Is the CCSD density matrix that of any state? Oxalyl fluoride (C₂F₂O₂) with C1–F1 at 2.3 Å, (10e, 10o)

The model geometry is planar C2h, with these bond lengths in Å: C1–F1, C2–F2 1.34; C1–O1, C2–O2 1.18; C1–C2 1.53. Angles: F1–C1–C2 110°, O1–C1–C2 128°. Dihedral: F1–C1–C2–F2 180°. From there C1–F1 is set to 2.3 Å, the pieces moving rigidly. H is the Coulomb Hamiltonian of 10 electrons in the 10 natural orbitals of a ¹A′ CASSCF/6-31G solution, with 18 inner orbitals (16 a′, 2 a″) kept full. This finite model is defined by its integrals in double precision, and its lower bounds say nothing about the continuum.

Orbitals (Cs labels; main atomic weights):
1 (a′): σ(C1–C2, C2–O2); O2 2p 42%, C2 2s 27%
2 (a′): σ(C1–C2, C2–O2); C2 2p 37%, O2 2p 24%, C1 2s 17%
3 (a″): π(C2–O2); O2 2p 49%, C2 2p 34%
4 (a″): π(C1–O1); O1 2p 55%, C1 2p 30%
5 (a′): σ(C1–F1); F1 2p 61%, C1 2p 23%
6 (a′): σ*(C1–F1); F1 2p 39%, C1 2p 33%
7 (a″): π*(C1–O1); C1 2p 39%, O1 2p 31%
8 (a″): π*(C1–C2, C2–O2); C2 2p 44%, O2 2p 23%, C1 2p 22%
9 (a′): σ*(C1–C2, C2–O2); C2 2s 43%, O2 2p 15%, C1 2p 14%
10 (a′): σ*(C1–C2, C2–O2); C2 2p 43%, C1 2p 20%, O2 2p 10%, non-valence 10%

The determinant Φ with occupations |2222200000⟩ lies at −423.9347 hartree. E is H's lowest singlet eigenvalue, in millihartree (mEh) from there, and −E will be called the correlation energy. Which positivity conditions do the CCSD moments break, and does that take the CCSD energy below E?

Energy bounds are rounded outwards (lower ones down, upper ones up), and the Hartree–Fock, MP2, CCSD and CCSD(T) energies towards E. The bounds' gaps, and the percentages that follow, come from the printed numbers.

⟨H⟩ is linear in the one- and two-electron density matrices (the moments), so its minimum under conditions that every state obeys is a lower bound, here certified in interval arithmetic. The minimizing moments are called the optimum. With annihilators a, occupations n = a†a and their total N, ⟨B†B⟩ ≥ 0 for any linear combination B of monomials aa (D), a†a† (Q) or a†a (G). For aaa (T1) or a†aa (T2), the three-electron terms cancel in ⟨B†B + BB†⟩ ≥ 0. The moments are spin-invariant, and obey the sum rules ⟨X(N − 10)⟩ = ⟨XS_z⟩ = 0 for X = 1 or a†a.

Full CI (9,772 ¹A′ functions) gives a state Ψ with the leading weights |2222200000⟩ 0.725, |2222020000⟩ 0.168, |2220202000⟩ 0.023, |2211201100⟩ 0.011, |2202200200⟩ 0.0063, |2202201100⟩ 0.0053. Ψ proves E ≤ −263.765 and is numerically exact, so a lower bound's gap to that is its own slack. MP2, CCSD (iterated from the CISD amplitudes) and CCSD(T) are floating-point values for the same H, on the restricted Hartree–Fock solution that Φ relaxes to. Its HOMO–LUMO gap is 0.44 hartree. In mEh from Φ, it lies at −8.120, MP2 at −178.069, CCSD at −260.935 and CCSD(T) at −263.802.

The CCSD moments are symmetrized matrix elements between its left (Λ) and right states. They obey the sum rules and give its energy, but since the two states differ, squares need not be positive. Like the optima, they are uncertified. In this selection, n with no arrow counts both spins, and S is an orbital's spin.
rounded mean of | Ψ | CCSD | DQG+T1+T2 | DQG
n₁ | 1.981 | 1.982 | 1.981 | 1.975
n₂ | 1.976 | 1.978 | 1.975 | 1.968
n₃ | 1.928 | 1.929 | 1.927 | 1.917
n₄ | 1.900 | 1.901 | 1.899 | 1.886
n₅ | 1.620 | 1.627 | 1.619 | 1.612
n₆ | 0.381 | 0.375 | 0.382 | 0.389
n₇ | 0.109 | 0.108 | 0.112 | 0.134
n₈ | 0.064 | 0.063 | 0.064 | 0.069
n₉ | 0.024 | 0.022 | 0.025 | 0.030
n₁₀ | 0.017 | 0.016 | 0.017 | 0.022
a†₆↑a†₆↓a₅↓a₅↑ | −0.387 | −0.385 | −0.386 | −0.390
a†₇↑a†₇↓a₄↓a₄↑ | −0.166 | −0.165 | −0.167 | −0.185
a†₈↑a†₈↓a₃↓a₃↑ | −0.091 | −0.093 | −0.090 | −0.094
S₇·S₈ | −0.020 | −0.020 | −0.020 | −0.021
S₃·S₄ | −0.012 | −0.012 | −0.012 | −0.008

An eigenvalue is the least value of a condition's mean square over B with coefficients of norm 1. For the CCSD moments:
condition | eigenvalue | its operator B
D | −0.00060 | 0.64 a₇↓a₆↑ − 0.64 a₇↑a₆↓ + 0.27 a₈↓a₆↑ − 0.27 a₈↑a₆↓ + …
Q | −0.00069 | 0.65 a†₄↑a†₅↓ − 0.65 a†₄↓a†₅↑ − 0.26 a†₃↑a†₅↓ + 0.26 a†₃↓a†₅↑ + …
G | −0.0015 | 0.56 a†₅↑a₆↓ − 0.54 a†₄↑a₇↓ − 0.40 a†₄↑a₈↓ + 0.34 a†₃↑a₇↓ − 0.24 a†₆↑a₅↓ + …
T1 | −0.00008 | 0.71 a₆↑a₅↓a₅↑ + 0.33 a₆↓a₅↑a₂↑ + 0.32 a₁₀↑a₅↓a₅↑ − 0.25 a₆↑a₅↓a₂↑ − 0.24 a₉↑a₅↓a₅↑ + …
T2 | −0.0073 | 0.51 a†₅↓a₆↓a₆↑ − 0.48 n₆↑a₅↑ − 0.47 n₆↓a₅↑ + 0.36 n₅↓a₅↑ − 0.14 n₇↓a₅↑ + …

CCSD violates D, for example on orbitals 4 [π(C1–O1)], 5 [σ(C1–F1)], 6 [σ*(C1–F1)] and 7 [π*(C1–O1)]. Take B₁ = a₅↑a₄↑ and B₂ = a₇↑a₆↑.
rounded mean of | Ψ | CCSD
B₁†B₁ = n₄↑n₅↑ | 0.76908 | 0.76400
B₂†B₂ = n₆↑n₇↑ | 0.01008 | 0.00004
B₁†B₂ = a†₄↑a†₅↑a₇↑a₆↑ | −0.01224 | −0.01325
In the last column the cross term's size exceeds the Cauchy–Schwarz limit √(0.76400×0.00004) = 0.00553. For B = B₁ + 37B₂, ⟨B†B⟩ = 0.76400 + 1369×0.00004 − 74×0.01325 = −0.16174, against 13.66284 in Ψ.

CCSD violates Q, for example on orbitals 4 [π(C1–O1)], 5 [σ(C1–F1)], 6 [σ*(C1–F1)] and 7 [π*(C1–O1)]. Take B₁ = a†₆↑a†₇↑ and B₂ = a†₄↑a†₅↑.
rounded mean of | Ψ | CCSD
B₁†B₁ = (1−n₆↑)(1−n₇↑) = 1 − n₆↑ − n₇↑ + n₆↑n₇↑ | 0.76461 | 0.75882
B₂†B₂ = (1−n₄↑)(1−n₅↑) = 1 − n₄↑ − n₅↑ + n₄↑n₅↑ | 0.00913 | 0.00010
B₁†B₂ = a₇↑a₆↑a†₄↑a†₅↑ = a†₄↑a†₅↑a₇↑a₆↑ | −0.01224 | −0.01325
In the last column the cross term's size exceeds the Cauchy–Schwarz limit √(0.75882×0.00010) = 0.00871. For B = B₁ + 39B₂, ⟨B†B⟩ = 0.75882 + 1521×0.00010 − 78×0.01325 = −0.12258, against 13.69662 in Ψ.

CCSD violates G, for example on orbitals 3 [π(C2–O2)], 4 [π(C1–O1)], 5 [σ(C1–F1)], 6 [σ*(C1–F1)] and 7 [π*(C1–O1)]. Take B₁ = a†₆↑a₃↓, B₂ = a†₆↑a₄↓ and B₃ = a†₅↑a₇↓.
rounded mean of | Ψ | CCSD
B₁†B₁ = n₃↓(1−n₆↑) = n₃↓ − n₃↓n₆↑ | 0.78023 | 0.77737
B₂†B₂ = n₄↓(1−n₆↑) = n₄↓ − n₄↓n₆↑ | 0.76881 | 0.76357
B₃†B₃ = (1−n₅↑)n₇↓ = n₇↓ − n₅↑n₇↓ | 0.01040 | 0.00032
B₁†B₂ = (1 − n₆↑)a†₃↓a₄↓ | −0.00011 | 0.00041
B₁†B₃ = a†₃↓a₆↑a†₅↑a₇↓ = a†₃↓a†₅↑a₇↓a₆↑ | −0.01283 | −0.01192
B₂†B₃ = a†₄↓a₆↑a†₅↑a₇↓ = a†₄↓a†₅↑a₇↓a₆↑ | 0.01201 | 0.01447
For B = B₁ − B₂ + 44B₃, the last column gives ⟨B†B⟩ = 0.77737 + 0.76357 + 1936×0.00032 − 2×0.00041 − 88×0.01192 − 88×0.01447 = −0.16268, against 19.49774 in Ψ.

CCSD violates T2, for example on orbitals 5 [σ(C1–F1)], 6 [σ*(C1–F1)] and 7 [π*(C1–O1)]. Take B₁ = a†₅↓a₆↓a₆↑, B₂ = n₅↓a₅↑, B₃ = n₆↓a₅↑ and B₄ = n₇↓a₅↑, with {B₁†, B₄} = 0 (braces are anticommutators).
rounded mean of | Ψ | CCSD
{B₁†, B₁} = (1−n₅↓)n₆↑n₆↓ + n₅↓(1−n₆↑)(1−n₆↓) = n₅↓ − n₅↓n₆↑ − n₅↓n₆↓ + n₆↑n₆↓ | 0.99169 | 0.99196
{B₂†, B₂} = n₅↑n₅↓ + (1−n₅↑)n₅↓ | 0.80975 | 0.81340
{B₃†, B₃} = n₅↑n₆↓ + (1−n₅↑)n₆↓ | 0.19073 | 0.18726
{B₄†, B₄} = n₅↑n₇↓ + (1−n₅↑)n₇↓ | 0.05475 | 0.05397
{B₁†, B₂} = a†₆↑a†₆↓a₅↓a†₅↓a₅↓a₅↑ = a†₆↑a†₆↓a₅↓a₅↑ | −0.38708 | −0.38520
{B₁†, B₃} = a†₆↓a₆↓a₅↑a†₆↑a†₆↓a₅↓ = −a†₆↑a†₆↓a₅↓a₅↑ | 0.38708 | 0.38520
{B₂†, B₃} = n₅↑n₅↓n₆↓ + (1−n₅↑)n₅↓n₆↓ = n₅↓n₆↓ | 0.00276 | 0.00283
{B₂†, B₄} = n₅↑n₅↓n₇↓ + (1−n₅↑)n₅↓n₇↓ = n₅↓n₇↓ | 0.04366 | 0.05271
{B₃†, B₄} = n₅↑n₆↓n₇↓ + (1−n₅↑)n₆↓n₇↓ = n₆↓n₇↓ | 0.01008 | 0.00004
For B = 10B₁ + 5B₂ − 21B₃ − 5B₄, the last column gives ⟨B†B + BB†⟩ = 100×0.99196 + 25×0.81340 + 441×0.18726 + 25×0.05397 − 100×0.38520 − 420×0.38520 − 210×0.00283 − 50×0.05271 + 210×0.00004 = −0.06349, against 2.96603 in Ψ.

The lower bounds L are:
conditions | L | gap over −E | seconds
DQ | −3064.280 | 1062% | 2.0
DQG | −286.260 | 8.5% | 2.4
DQG+T1 | −272.805 | 3.4% | 7.0
DQG+T1+T2 | −264.707 | 0.36% | 76
Each comes with an identity ⟨H⟩ − L = a sum of squares, which holds for any moments that obey the sum rules. Split by condition, the certificates found give, in mEh:
certificate | moments | D | Q | G | T1 | T2 | rounding | ⟨H⟩ − L
DQ | Ψ | 1354.541 | 1445.972 | – | – | – | 0.002 | 2800.515
DQ | CCSD | 1353.458 | 1449.887 | – | – | – | 0.000 | 2803.345
DQG | Ψ | 2.985 | 2.480 | 17.029 | – | – | 0.001 | 22.495
DQG | CCSD | 2.917 | 2.737 | 19.671 | – | – | 0.000 | 25.325
DQG+T1 | Ψ | 0.450 | 0.138 | 3.738 | 4.712 | – | 0.002 | 9.040
DQG+T1 | CCSD | 0.358 | 0.290 | 6.444 | 4.778 | – | 0.000 | 11.870
DQG+T1+T2 | Ψ | 0.013 | 0.028 | 0.222 | 0.011 | 0.667 | 0.001 | 0.942
DQG+T1+T2 | CCSD | 0.048 | 0.130 | 0.804 | 0.028 | 2.762 | 0.000 | 3.772

CCSD is at least 2.830 mEh above E (about 1.1% of −E), although no state has its moments. CCSD(T) lies within the last pair of printed bounds, which do not say on which side of E it is. MP2 is at least 85.696 mEh above E (about 32% of −E).